12 particles with the Gaussian core exp(−4r²) in a periodic 2D cell

12 identical classical particles lie in a periodic cell of area 12, which is a 1 : √2 rectangle. They and their images interact by v(r) = exp(−4r²). Enclose e₀, the least value of the energy per particle e.

Bounds, including those on the frustration, are rounded outwards (lower ones down, upper ones up). Gaps come from the printed bounds.

The edges are 2.913, 4.12, and the wave exp(2πik·x) with indices (n₁ n₂) has k² = q/16.971, where q = 2n₁² + n₂². Take Ewald's split v = s + w with s = v and w = 0, as this Gaussian is narrow, and let a hat denote the Fourier transform. Then e = b + ½ Σ s(r) + ½ Σ m ŵ(k). The first sum is over a particle's partners and images, averaged over particles, and the second over k ≠ 0, with m = |Σ exp(2πik·x)|²/144. The constant is b = [ŵ(0) − w(0)]/2 = 0. Both sums are nonnegative, so e₀ ≥ 0.

A Bravais lattice fits if its reciprocal basis has integer indices with determinant ±12. The best found are:
basis | q | first three r (partners) | ½ Σ s | e, at most
(1 4) (3 0) | 18, 18 | 1.03 (4), 1.189 (2), 1.682 (2) | 0.03225 | 0.0323
(0 4) (3 2) | 16, 22 | 0.971 (2), 1.139 (4), 1.784 (4) | 0.03422 | 0.0343
(0 4) (3 1) | 16, 19 | 0.971 (2), 1.058 (2), 1.261 (2) | 0.03614 | 0.0362
(2 3) (2 −3) | 17, 17 | 1.001 (4), 1.373 (2), 1.456 (2) | 0.03711 | 0.0372
None of 304 numerical descents beats the first.

Following Delsarte and Yudin, move a function g(x) = Σ g_k cos(2πk·x)/12 from the first sum to the second. Both stay nonnegative if g lies below s summed over images and g_k ≥ −ŵ(k), and the bound rises by [g₀ − g(0)]/2. Linear programs find g, and Taylor bounds on boxes prove the inequality. Gaps are relative to the 0.0323 between b and the upper bound. The relaxed (dual) optimum can give an unused wave an impossible m ≤ −0.002, and the first with k² < 5.5 is named.
q up to | waves | lower bound | gap | violated | seconds
4 | 10 | 0.0071 | 78% | m(1 2) = −0.57 | 0.2
11 | 26 | 0.0266 | 18% | m(2 2) = −0.24 | 0.2
19 | 46 | 0.0299 | 7.4% | m(0 5) = −0.10 | 0.3
38 | 88 | 0.0306 | 5.3% | m(4 3) = −0.12 | 0.4
57 | 132 | 0.0310 | 4.0% | m(0 9) = −0.14 | 0.6
83 | 190 | 0.0310 | 4.0% | – | 0.8
So 0.0310 ≤ e₀ ≤ 0.0323.

Some waves of the best certificate, with m averaged over those related by symmetry (uncertified; 0 means zero within the solvers' tolerance):
indices | number | q | k | g_k | m, relaxed | m, trial
(0 1) | 2 | 1 | 0.243 | 0.241 | 0 | 0
(1 0) | 2 | 2 | 0.343 | 0.196 | 0 | 0
(1 1) | 4 | 3 | 0.420 | 0.158 | 0 | 0
(0 2) | 2 | 4 | 0.485 | 0.124 | 0 | 0
(1 2) | 4 | 6 | 0.595 | 0.0774 | 0 | 0
(2 0) | 2 | 8 | 0.687 | 0.0446 | 0 | 0
(0 3) | 2 | 9 | 0.728 | 0.0318 | 0 | 0
(2 1) | 4 | 9 | 0.728 | 0.0331 | 0 | 0
(1 3) | 4 | 11 | 0.805 | 0.0179 | 0 | 0
(2 2) | 4 | 12 | 0.841 | 0.0115 | 0 | 0
(0 4) | 2 | 16 | 0.971 | 0.00017 | 0 | 0
(2 3) | 4 | 17 | 1.001 | 0 | 0.16 | 0
(1 4) | 4 | 18 | 1.030 | 0 | 0.38 | 0.50
(3 0) | 2 | 18 | 1.030 | 0 | 0.28 | 1
(3 1) | 4 | 19 | 1.058 | 0 | 0.26 | 0
(3 2) | 4 | 22 | 1.139 | 0 | 0.15 | 0
(2 4) | 4 | 24 | 1.189 | 0 | 0.36 | 0.50
(0 5) | 2 | 25 | 1.214 | 0 | 0.18 | 0
(1 5) | 4 | 27 | 1.261 | 0.00046 | 0 | 0
(3 3) | 4 | 27 | 1.261 | 0.00072 | 0 | 0
(4 4) | 4 | 48 | 1.682 | 6.4×10⁻⁵ | 0 | 0.50
Over all waves, and from unrounded values, the trial's ½ Σ (ŵ + g_k) m is 5% of the gap, with 5% from (4 4), and its pairs' s − g is the rest.

The infinite triangular crystal has e = 0.029597. This cell provably frustrates it, by between 0.0014 and 0.0028 per particle.